The order of the low levels of two electrons on charges 3/2 and 1/2 at R = 2 bohr

Two electrons move in the continuum around fixed point charges: X(1) and X(2) are a distance R apart, where R = 2. In atomic units Ĥ = h₁ + h₂ + 1/r₁₂, with h = −∇²/2 − (3/2)/r_X(1) − (1/2)/r_X(2). Energies omit the Coulomb energy among the centres, (3/4)/2 = 0.375. The point group is C∞v, of whose rotations about the z axis only multiples of 45° are used to sort the states. Levels are numbered 1¹Σ⁺, 2¹Σ⁺, … in each sector. How much of their order can be proved?

Bounds are rounded outwards (lower ones down, upper ones up). Gaps come from the printed numbers.

The states of h below −0.102 are counted by the eigenvalues above 1 of its Birman–Schwinger kernel. Expanding that in 1300 Sturmians, with a bound on the rest, shows that eigenvalue number 31 is at most 0.903, so there are only 30: 10×σ + 6×π + 3×δ + φ. Gaussian orbitals |i⟩ approximate those, and 3×π + 5×σ + δ more allow for correlation. Bounds on their residuals prove h ≥ Σ eᵢ|i⟩⟨i| − 0.102(1 − P), where P projects on all 43. These are the main ones used below, with their radius about the centre of charge, their mean inverse distance from each kind of centre (which shows where they sit) and their e:

orbital | √⟨r²⟩ | ⟨1/r_X(1)⟩ | ⟨1/r_X(2)⟩ | e
1σ | 1.22 | 1.49 | 0.53 | −1.3804
2σ | 2.55 | 0.52 | 0.74 | −0.5765
1π | 3.08 | 0.43 | 0.36 | −0.4467
3σ | 3.94 | 0.41 | 0.26 | −0.4036

Without repulsion a configuration has its bare energy, the sum of its e. A state with an electron outside P is only known to lie above −1.3804 − 0.102 = −1.4824, a ceiling on every bound from these orbitals. Bazley's projection restores part of the repulsion: by Cauchy–Schwarz, 1/r₁₂ is at least the operator that is (Q r₁₂ Q)⁻¹ on a set Q of configurations and 0 elsewhere, so that replacement lowers every level. Here Q holds all 1849 products, and the true Ĥ in the same space gives upper bounds (28 s). Each gap is relative to the level's distance below the one-electron ion at −1.380.

level | leading configuration (uncertified) | its bare energy | lower | upper | gap
1¹Σ⁺ | (1σ)² 87% | −1.3804 − 1.3804 = −2.7608 | −1.998 | −1.968 | 5.1%
1³Σ⁺ | 1σ 2σ 84% | −1.3804 − 0.5765 = −1.9569 | −1.598 | −1.594 | 1.9%
2¹Σ⁺ | 1σ 2σ 58% | −1.3804 − 0.5765 = −1.9569 | −1.546 | −1.537 | 5.7%
2³Σ⁺ | 1σ 3σ 71% | −1.3804 − 0.4036 = −1.7840 | −1.512 | −1.510 | 1.5%
1³Π | 1σ 1π 69% | −1.3804 − 0.4467 = −1.8271 | −1.511 | −1.508 | 2.3%
1¹Π | 1σ 1π 55% | −1.3804 − 0.4467 = −1.8271 | −1.499 | −1.496 | 2.6%
3¹Σ⁺ | 1σ 3σ 52% | −1.3804 − 0.4036 = −1.7840 | −1.497 | −1.494 | 2.6%

The same calculation puts every other level at −1.483 or above, so exactly 3·1 + 1·2 + 2·3 + 1·6 = 17 states lie lower, counting each level's spin and spatial degeneracy. The proved order is 1¹Σ⁺ < 1³Σ⁺ < 2¹Σ⁺ < {2³Σ⁺, 1³Π} < {1¹Π, 3¹Σ⁺}, with overlapping enclosures in braces. Repulsion puts 2³Σ⁺ below 1¹Π, although 1σ 3σ starts 0.0431 above 1σ 1π.

Separate Temple–Lehmann bounds with correlated Gaussians narrow 1¹Σ⁺ to [−1.97200066, −1.97199813], 1³Σ⁺ to [−1.5953687, −1.5953056] and 1³Π to [−1.509395, −1.508973]. That sharpens the order to 1¹Σ⁺ < 1³Σ⁺ < 2¹Σ⁺ < 2³Σ⁺ < 1³Π < {1¹Π, 3¹Σ⁺}.

Where one configuration makes up at least half of both a triplet and a singlet of the same symmetry, the best of these enclosures test Hund's rule. The means are those of the pure configuration in each spin:

configuration | levels | ⟨r₁₂⟩ | ⟨1/r₁₂⟩ | singlet − triplet | lower level
1σ 2σ | 1³Σ⁺, 2¹Σ⁺ | 2.89, 2.60 | 0.406, 0.528 | [0.0493056, 0.0583687] | triplet
1σ 3σ | 2³Σ⁺, 3¹Σ⁺ | 3.71, 3.62 | 0.319, 0.388 | [0.013, 0.018] | triplet
1σ 1π | 1³Π, 1¹Π | 3.14, 2.92 | 0.381, 0.451 | [0.009973, 0.013395] | triplet